Relaxation rate of a facilitated spin chain with a softened constraint

In equilibrium the sites of an infinite chain independently hold 0 or 1, with probabilities 1/4 and 3/4. Site i is redrawn at rate 1 if at least one of the sets {i − 1, i + 3}, {i + 1, i + 2}, {i + 1, i + 3} and {i + 2, i + 3} holds only 1's, and at rate 1/20 otherwise. Bound the generator's gap Δ.

All bounds are rounded outwards (lower ones down, upper ones up). The percentage width comes from the printed bounds, as does the percentage after “at least”, which is rounded down.

Minus the generator is H = Σhᵢ, where hᵢ = g(1 − average over site i), and the rate g depends on the context, which is written with a dot for that site. Comparison with independent sites gives Δ ≥ 1/20.

On 2 free sites (in parentheses) between fixed ones, the nonzero blocks of H are
0(00,01,10,11)000 (and 1 more with this spectrum): [[6,−3,−3,0], [−1,4,0,−3], [−1,0,4,−3], [0,−1,−1,2]]/80, eigenvalues 0, 1/20 (×2), 1/10
0(00,01,10,11)001 (and 4 more with this spectrum): [[6,−3,−3,0], [−1,4,0,−3], [−1,0,61,−60], [0,−1,−20,21]]/80, characteristic polynomial x(20x − 1)(1600x² − 1760x + 141), eigenvalues 0, 1/20, (22 − 7√7)/40, (22 + 7√7)/40
0(00,01,10,11)011 (and 2 more with this spectrum): [[63,−60,−3,0], [−20,80,0,−60], [−1,0,61,−60], [0,−20,−20,40]]/80, characteristic polynomial x(x − 1)(80x² − 164x + 65), eigenvalues 0, (41 − √381)/40, 1, (41 + √381)/40
0(00,01,10,11)110 (and 4 more with this spectrum): [[6,−3,−3,0], [−1,4,0,−3], [−1,0,4,−3], [0,−1,−1,2]]/4, eigenvalues 0, 1 (×2), 2
1(00,01,10,11)010: [[63,−3,−60,0], [−1,61,0,−60], [−20,0,23,−3], [0,−20,−1,21]]/80, eigenvalues 0, 1/20, 1, 21/20

On 3 free sites, the slowest blocks of H are
0(000,001,010,011,100,101,110,111)000 (and 1 more with this spectrum): [[9,−3,−3,0,−3,0,0,0], [−1,7,0,−3,0,−3,0,0], [−1,0,7,−3,0,0,−3,0], [0,−1,−1,62,0,0,0,−60], [−1,0,0,0,7,−3,−3,0], [0,−1,0,0,−1,5,0,−3], [0,0,−1,0,−1,0,5,−3], [0,0,0,−20,0,−1,−1,22]]/80, characteristic polynomial x(20x − 1)²(10x − 1)²(64000x³ − 80000x² + 15440x − 751), eigenvalues 0, 1/20 (×2), 0.0787, 1/10 (×2), 0.145, …
0(000,001,010,011,100,101,110,111)001 (and 1 more with this spectrum): [[9,−3,−3,0,−3,0,0,0], [−1,7,0,−3,0,−3,0,0], [−1,0,64,−60,0,0,−3,0], [0,−1,−20,81,0,0,0,−60], [−1,0,0,0,7,−3,−3,0], [0,−1,0,0,−1,5,0,−3], [0,0,−1,0,−1,0,62,−60], [0,0,0,−20,0,−1,−20,41]]/80, eigenvalues 0, 1/20, 0.0866, (22 − 7√7)/40, 0.137, …

Upper bounds. A test function Σₓe^(ikx)uₓ gives Δ ≤ f/S, its Dirichlet form over its variance, per site. Below, [w] is 1 where the string w occurs and 0 elsewhere. For u = [0000] at k = 0, f sums probability × rate × |change|² over one direction of each move that contributes: 000(1→0)000 3/16384 × 1/80 × 16; 000(1→0)001 9/16384 × 1/80 × 9; 000(1→0)010 9/16384 × 1/80 × 4; 000(1→0)011 27/16384 × 1/4 × 4; 000(1→0)100 9/16384 × 1/80 × 1; 000(1→0)101 27/16384 × 1/4 × 1; 000(1→0)11 27/4096 × 1/4 × 1; 100(1→0)000 9/16384 × 1/80 × 9; 100(1→0)001 27/16384 × 1/80 × 4; 100(1→0)010 27/16384 × 1/80 × 1; 100(1→0)011 81/16384 × 1/4 × 1; 10(1→0)000 9/4096 × 1/80 × 4; 10(1→0)001 27/4096 × 1/80 × 1; 1(1→0)000 9/1024 × 1/80 × 1. S is the Fourier sum of the covariances at all distances, and both come from unrounded values. The best few distinct bounds from each length of string, with k the best multiple of π/2 or π/3 for each u:
u | mean | covariance at distance 0, 1, … | k | S | f | Δ ≤
[0] | 1/4 | 3/16 | 0 | 3/16 | 0.1659 | 0.885
[10] | 3/16 | 39/256, −9/256 | π | 57/256 | 273/1280 | 91/95
[11] | 9/16 | 63/256, 27/256 | 0 | 117/256 | 0.457 | 1.000
[101] | 9/64 | 495/4096, −81/4096, 27/4096 | π | 711/4096 | 0.166 | 0.957
[110] | 9/64 | 495/4096, −81/4096, −81/4096 | π/2 | 657/4096 | 0.1783 | 1.12
[0000] | 1/256 | 255/65536, 63/65536, 15/65536, 3/65536 | 0 | 417/65536 | 0.005544 | 0.872
[00000] | 1/1024 | 0.000976, 0.000243, 0.0000601, 0.0000143, … | 0 | 0.00162 | 0.00145 | 0.896
[000000] | 1/4096 | 0.000244, 0.0000610, 0.0000152, 3.76×10⁻⁶, … | 0 | 0.000406 | 0.000377 | 0.929
Optimizing u on 2, 3, 7, 9 sites (2, 4, 64, 256 parameters, 0.7 s) gives Δ ≤ 0.866, 0.845, 0.592, 0.575 at k = 0.

Lower bounds. Let εₘ be the least nonzero level of m consecutive terms with the worst fixed boundary. Terms more than 3 apart commute, so their products are ≥ 0, and ‖h‖ ≤ 1. Squaring the block and adding its translates, as Knabe did, then gives Δ ≥ (mεₘ − 3²)/(m − 3), which no length below makes positive. More flexibly, a semidefinite program makes Σᵢⱼhᵢhⱼ/(m − |i − j|) − γΣhᵢ/m + Y⊗1 − 1⊗Y ≥ 0 on the block, where Y acts on the excited states of m − 1 terms, within each class of strings that they connect. Over all translates Y cancels and only distant products are missing, so H² ≥ γH and Δ ≥ γ.
m | largest matrix | εₘ ≥ | that boundary | unknowns in Y | γ | seconds
4 | 16 | 1/20 | 0…000 | 448 | 0.171 | 0.2
5 | 32 | 1/20 | 0…000 | 1920 | 0.209 | 3
6 | 64 | 1/20 | 0…000 | 7936 | 0.251 | 110
7 | 128 | 0.049999 | 0…000 | – | not run | 0.2
8 | 256 | 0.049999 | 0…000 | – | not run | 0.7

What mattered at m = 5. Each version of that inequality is limited by a worst block state (uncertified), whose products at distance 0, 1, … add up to about the best γ, in units of its energy. With Y = 0 it has ≈0, ≈0, ≈0, 40, 60% of its energy on successive terms (averaged over degenerate states), whereas Y forces equal shares.
version | % of its energy in the leading contexts | products by distance | γ
Y = 0 | 1·100: 37, 1·000: 22, 1·010: 15, 0·100: 13, the rest: 13 | 0.0500, ≈0, ≈0, ≈0, ≈0 | 0.0499
no products beyond distance 3 | 0·000: 29, 0·100: 22, 1·000: 16, 0·010: 13, the rest: 20 | 0.078, 0.025, 0.033, 0.038 | 0.173
full | 0·100: 27, 0·000: 23, 1·000: 15, 1·010: 14, the rest: 21 | 0.081, 0.020, 0.031, 0.045, 0.032 | 0.209

So 0.251 ≤ Δ ≤ 0.575, a width of 56% of the upper bound. The level ε₈ ≤ 0.050001, with ≈0, ≈0, ≈0, ≈0, ≈0, ≈0, 40, 60% of its energy on successive terms (averaged over its degenerate states), lies at least 80% below Δ: the ends put it inside the bulk gap.